Handy–Bessis bounds for a superconducting island with Josephson energy −25 cos φ − 1.2 cos 2φ + 1.2 cos 3φ

A superconducting island has H = 4n² + V in units of its charging energy e²/2C, with V = −25 cos φ − 1.2 cos 2φ + 1.2 cos 3φ. The phase φ has period 2π, and n = −i d/dφ counts Cooper pairs, with no cut-off. V has a local minimum of −25.0 at φ = 0; a local maximum of 22.6 at φ = π. Bound the lowest level, E₀.

Bounds, including derived ones, are rounded outwards (lower ones down, upper ones up). Widths come from the printed numbers.

The lowest state has no node, so cₜ = ∫ψ cos tφ dφ are the moments of a positive measure. For a test function h, (H − E)h = R with
  R = −4h″ + (−25 cos φ − 1.2 cos 2φ + 1.2 cos 3φ − E)h.
At E = E₀, ∫Rψ dφ = 0. Taking h = cos tφ gives
  0.6cₜ₊₃ − 0.6cₜ₊₂ − 12.5cₜ₊₁ + [4t² − E]cₜ − 12.5cₜ₋₁ − 0.6cₜ₋₂ + 0.6cₜ₋₃ = 0
With c₀ = 1, in terms of E, c₁ and c₂,
  c₃ = (5E + 125c₁ + 6c₂)/6
  c₄ = (125 + 5E + 91c₁ + 10Ec₁ + 125c₂)/6
  c₅ = (786 + 655E + 16885c₁ + 60Ec₁ + 540c₂ + 60Ec₂)/36
  c₆ = (16375 − 520E + 50E² − 16704c₁ + 2560Ec₁ + 14755c₂ + 120Ec₂)/36
  c₇ = (−283500 + 70805E + 600E² + 1754495c₁ − 10080Ec₁ + 600E²c₁ − 319254c₂ + 15720Ec₂)/216

Their Toeplitz matrix must be positive. Where that fails, some h has R > 0, which the integral above forbids at E₀. At E = −18.7,
  h = 6.9 + 9 cos φ + 3.6 cos 2φ + cos 3φ
  h″ = −9 cos φ − 14.4 cos 2φ − 9 cos 3φ
  R = 14.97 − 17.04 cos φ − 2.96 cos 2φ + 12.58 cos 3φ − 9.26 cos 4φ + 1.56 cos 5φ + 0.6 cos 6φ
R is positive, with minimum 0.45 at φ = 0. As h > 0 too, the local energy E + R/h exceeds E, and E₀ > −18.7 (Barta).
At E = −18.43,
  h = −4.8 − 9.2 cos φ − 2.7 cos 2φ − cos 3φ
  h″ = 9.2 cos φ + 10.8 cos 2φ + 9 cos 3φ
  R = 27.556 − 48.106 cos φ + 34.779 cos 2φ − 20.92 cos 3φ + 8.6 cos 4φ − 1.02 cos 5φ − 0.6 cos 6φ
R is positive, with minimum 0.29 at φ = 0. Here h changes sign at φ ≈ ±2.05. Kept only where h < 0, so that hR < 0, the test function is a trial state of energy below E, so E₀ < −18.43.
The table has the best bounds found as more moments are used, each with an exactly checked h. Diagonalization guides the search for E. The interval's width is relative to the first excitation energy, E₁ − E₀ ≈ 13.0.

moments up to | largest parity block | E₀ | width | seconds
harmonic 4 | 3 | [−23.1, 1.3] | 1.9 | 0.04
harmonic 6 | 4 | [−18.66, −18.45] | 0.016 | 0.04
harmonic 8 | 5 | [−18.550, −18.516] | 0.0026 | 0.05
harmonic 10 | 6 | [−18.53427, −18.53416] | 8.5×10⁻⁶ | 0.06
harmonic 12 | 7 | [−18.534221, −18.534205] | 1.2×10⁻⁶ | 0.07
harmonic 14 | 8 | [−18.5342132, −18.5342130] | 1.5×10⁻⁸ | 0.09

E₀ is concave in the coefficient of cos 2φ in V, with slope ⟨cos 2φ⟩. The same method gives E₀ ≥ −18.752661 at −1.6 and E₀ ≥ −18.318644 at −0.8. The chords to E₀ ≤ −18.5342130 at −1.2 put ⟨cos 2φ⟩ in [0.5389, 0.5462], and diagonalization gives 0.5426.

Let E* be the lowest level for V = −12.5 cos φ − 1.2 cos 2φ + 1.2 cos 3φ. With test functions h,
  R = −4h″ + (−12.5 cos φ − 1.2 cos 2φ + 1.2 cos 3φ − E)h
  0.6cₜ₊₃ − 0.6cₜ₊₂ − 6.25cₜ₊₁ + [4t² − E]cₜ − 6.25cₜ₋₁ − 0.6cₜ₋₂ + 0.6cₜ₋₃ = 0
  c₃ = (10E + 125c₁ + 12c₂)/12
  c₄ = (125 + 10E + 57c₁ + 20Ec₁ + 125c₂)/12
  c₅ = (1644 + 1370E + 17665c₁ + 240Ec₁ − 840c₂ + 240Ec₂)/144
At E = −8.4,
  h = 84 + 80 cos φ + 30 cos 2φ + cos 3φ
  h″ = −80 cos φ − 120 cos 2φ − 9 cos 3φ
  R = 188.2 − 276.1 cos φ + 172.95 cos 2φ − 90.3 cos 3φ + 23.75 cos 4φ + 17.4 cos 5φ + 0.6 cos 6φ
R is positive, with minimum 7.7 at φ ≈ ±0.557. Also h > 0, so E* > −8.4.
At E = −7.8,
  h = −26 − 36 cos φ − 10 cos 2φ − cos 3φ
  h″ = 36 cos φ + 40 cos 2φ + 9 cos 3φ
  R = 27.6 − 21.1 cos φ + 2.85 cos 2φ + 9.1 cos 3φ − 9.35 cos 4φ − 5.4 cos 5φ − 0.6 cos 6φ
R is positive, with minimum 2.9 at φ ≈ ±1.25. Here h changes sign at φ ≈ ±2.57, so E* < −7.8.
Moments up to harmonic 14 put E* in [−8.0960150, −8.0960147], and E* − E₀ in [10.4381980, 10.4381985].